Energy bounds for the spin-½ transverse-field Ising chain with period-doubling bonds

An infinite chain has spins Sₙ of length ½ (ħ = 1). A bond of type A adds −0.75 SˣₙSˣₙ₊₁ to H, and one of type B adds −SˣₙSˣₙ₊₁. Each site adds −0.25 Sᶻₙ. The letters are those of the infinite word that A → AB, B → AA generates. Bound the ground-state energy per site, e.

Bounds are rounded outwards (lower ones down, upper ones up). Gaps come from the printed bounds.

The word begins ABAAABABABAAABAAABAAABAB. The letter counts transform by [[1, 2], [1, 0]], with leading eigenvalue 2, so A and B have frequencies 2/3 and 1/3. Counting longer words in the substituted ones gives theirs likewise. Share each term equally among the windows of three spins that hold it. H is the sum of the windows' operators, so e is at least the mean of their lowest levels.

bonds | frequency | operator | lowest level
AA | 1/3 | −0.375 Sˣ₁Sˣ₂ − 0.375 Sˣ₂Sˣ₃ − (1/12) Sᶻ₁ − (1/12) Sᶻ₂ − (1/12) Sᶻ₃ | −0.2171
AB | 1/3 | −0.375 Sˣ₁Sˣ₂ − 0.5 Sˣ₂Sˣ₃ − (1/12) Sᶻ₁ − (1/12) Sᶻ₂ − (1/12) Sᶻ₃ | −0.2440
BA | 1/3 | −0.5 Sˣ₁Sˣ₂ − 0.375 Sˣ₂Sˣ₃ − (1/12) Sᶻ₁ − (1/12) Sᶻ₂ − (1/12) Sᶻ₃ | −0.2440

So e ≥ −0.2351.

On four spins equal shares give −0.2323. Shares may depend on the word, if they still add up along the chain. These optimized and rounded ones do better:

bonds | frequency | operator | lowest level
AAA | 1/6 | −0.18 Sˣ₁Sˣ₂ − 0.38 Sˣ₂Sˣ₃ − 0.19 Sˣ₃Sˣ₄ − 0.02 Sᶻ₁ − 0.1 Sᶻ₂ − 0.1 Sᶻ₃ − 0.03 Sᶻ₄ | −0.2113
AAB | 1/6 | −0.18 Sˣ₁Sˣ₂ − 0.48 Sˣ₂Sˣ₃ − 0.4 Sˣ₃Sˣ₄ − 0.02 Sᶻ₁ − 0.12 Sᶻ₂ − 0.12 Sᶻ₃ − 0.05 Sᶻ₄ | −0.2906
ABA | 1/3 | −0.08 Sˣ₁Sˣ₂ − 0.2 Sˣ₂Sˣ₃ − 0.07 Sˣ₃Sˣ₄ − 0.06 Sᶻ₂ − 0.04 Sᶻ₃ − 0.01 Sᶻ₄ | −0.0980
BAA | 1/6 | −0.4 Sˣ₁Sˣ₂ − 0.5 Sˣ₂Sˣ₃ − 0.19 Sˣ₃Sˣ₄ − 0.04 Sᶻ₁ − 0.14 Sᶻ₂ − 0.12 Sᶻ₃ − 0.03 Sᶻ₄ | −0.3010
BAB | 1/6 | −0.4 Sˣ₁Sˣ₂ − 0.6 Sˣ₂Sˣ₃ − 0.4 Sˣ₃Sˣ₄ − 0.04 Sᶻ₁ − 0.16 Sᶻ₂ − 0.14 Sᶻ₃ − 0.05 Sᶻ₄ | −0.3802

So e ≥ −0.2299.

From above, cut the chain into blocks in symmetrized ground states, so that cut bonds average to zero. For example, open blocks have ground energies −0.313 for A, −0.354 for B, −0.710 for AAA, −0.757 for AAB, −0.760 for ABA and −0.804 for BAB. Optimized cuts give e ≤ −0.169 for blocks of up to 2 spins, −0.193 for 4, −0.203 for 6, −0.209 for 8, −0.212 for 10, −0.214 for 12 and −0.216 for 14. With up to six, the main blocks are BAAAB (33% of the spins), BABAB (17%) and AABAA (17%). After 10 substitutions A and B become blocks of 1024 and 1024 spins that tile the chain with the frequencies of A and B. On them, matrix-product states of bond dimension 16 have energies of at most −232.96 and −232.96, so the mean energy over the mean length gives e ≤ −0.22750.

In the optimized lower bounds below, each window may pass to the next any operator on their common spins, which can beat the shares printed above. A gap is the distance to −0.22750, as a fraction of |e| ≈ 0.22750.

spins | words | equal shares | gap | optimized | gap | time
3 | 3 | −0.2351 | 3.3% | −0.2324 | 2.2% | 0.07 s
4 | 5 | −0.2323 | 2.1% | −0.2295 | 0.88% | 0.1 s
5 | 6 | −0.2311 | 1.6% | −0.22839 | 0.39% | 0.3 s
6 | 8 | −0.2304 | 1.3% | −0.22800 | 0.22% | 2 s

Hence −0.22800 ≤ e ≤ −0.22750. The lower bound comes from the optimized windows of six spins in this table, by a separate certificate that is not printed.